Two bosons and an impurity in a one-dimensional trap

Two identical bosons A of mass 1 and an atom B of mass 2 move on a continuous line, each in a harmonic trap with ħ = ω = 1. Pairs repel by gδ(x − x′), with g(AA) = 10 and g(AB) = 3. E is the lowest level of odd parity of the internal motion, without the centre of mass's ½.

Bounds are rounded outwards (lower ones down, upper ones up). Gaps come from the printed numbers.

In mass-scaled coordinates this is a plane oscillator, where a pair of reduced mass μ makes a δ line of strength γ = g√μ: 10√(1/2) = 7.0711 for AA and 3√(2/3) = 2.4495 for AB. Each ordering fills a wedge of angle φ, with cos²φ = (1/2) × (2/3)/1² = 1/3 (54.736°) for AAB and cos²φ = (2/3) × (2/3)/2² = 1/9 (70.529°) for ABA. Free levels are 2, 4, 4, 6, 6, 6, 8, 8, …, and hard cores on all three pairs give 1 + 180°/54.736° in AAB, so 2 ≤ E ≤ 4.289.

In the free state with (1, 0) quanta along and across AA, √π V = 7.0711 + 2 × 2.4495 × 1/3 ≈ 8.704, so first order estimates 2 + 8.704/√π = 6.911, beyond even the hard-core value.

Weinstein weakens each line by letting it act on only n Hermite modes. With G their free resolvent, each negative eigenvalue of 1/γ + G(ε) is a level lifted above ε. Take ε = 3.4 and the mode x exp(−x²/2), which leaves 1.9 for the motion across. On one line G = Γ(−0.7)/2Γ(−0.2) = 0.36708. Between lines whose directions differ by θ, √π G = Σⱼ C(2j, j) 4⁻ʲ cos²ʲ⁻¹θ (cos²θ − 2j sin²θ)/(2j + 2 − ε):
AA and AB, θ = 54.736°: √(1/3) × [−1/1.4 − (1/2)/0.6 − (7/24)/2.6 − (55/432)/4.6 − (175/3456)/6.6 + …], so the whole series gives G = −0.55321
AB and the other AB, θ = 180° − 70.529°: −√(1/9) × [−1/1.4 − (5/6)/0.6 − (31/216)/2.6 − (235/11664)/4.6 − 0.00263/6.6 + …], so G = 0.40682.
On AA and the normalized sum of the AB modes (whose coupling to AA gains √2), 1/γ + G = [[0.14142 + 0.36708, −0.78236], [−0.78236, 0.40825 + 0.36708 + 0.40682]], with eigenvalues −0.0065 and 1.70. Of one free level under 3.4, none can stay, so E ≥ 3.4. At 3.45, [[0.568, −0.807], [−0.807, 1.261]] lifts zero of one, too few.

Rayleigh–Ritz with polynomials in each wedge's polar coordinates gives upper bounds. Gaps are relative to the shift from 2, about 1.63.
n | trial functions | lower | upper | gap | time
1 | hard cores | 3.40 | 4.29 | 55% | 80 ms
2 | 12 | 3.617 | 3.658 | 2.5% | 80 ms
4 | 40 | 3.62699 | 3.62778 | 0.048% | 0.097 s
8 | 84 | 3.627685 | 3.627774 | 0.0055% | 90 ms
16 | 180 | 3.627761 | 3.627774 | 0.00080% | 0.14 s
32 | 288 | 3.6277715 | 3.6277734 | 0.00012% | 0.40 s
So 3.6277715 ≤ E ≤ 3.6277734. Eight modes give 2.398 without AA (whose trial ⟨V⟩ is 0.225) and 2.850 without AB (whose trial ⟨V⟩ is 0.298).

The same methods enclose the other low levels of this symmetry.
level | free | bounds (lower at n = 8) | all cores hard
second | 4 | [5.417216, 5.417279] | 1 + 360°/70.529° ≈ 6.104 in ABA
third | 4 | [5.56291, 5.56326] | 3 + 180°/54.736° ≈ 6.289 in AAB
fourth | 6 | [6.921593, 6.921594] | 1 + 360°/54.736° ≈ 7.577 in AAB
fifth | 6 | [7.36142, 7.36173] | 3 + 360°/70.529° ≈ 8.104 in ABA
sixth | 6 | [7.50778, 7.50867] | 5 + 180°/54.736° ≈ 8.289 in AAB

Scaling all couplings:
g(AA), g(AB) | lower at n = 16 | upper
1, 0.3 | 2.4100361 | 2.4100368
5, 1.5 | 3.2261805 | 3.2261898
20, 6 | 3.9268726 | 3.9268826
100, 30 | 4.2139397 | 4.2139446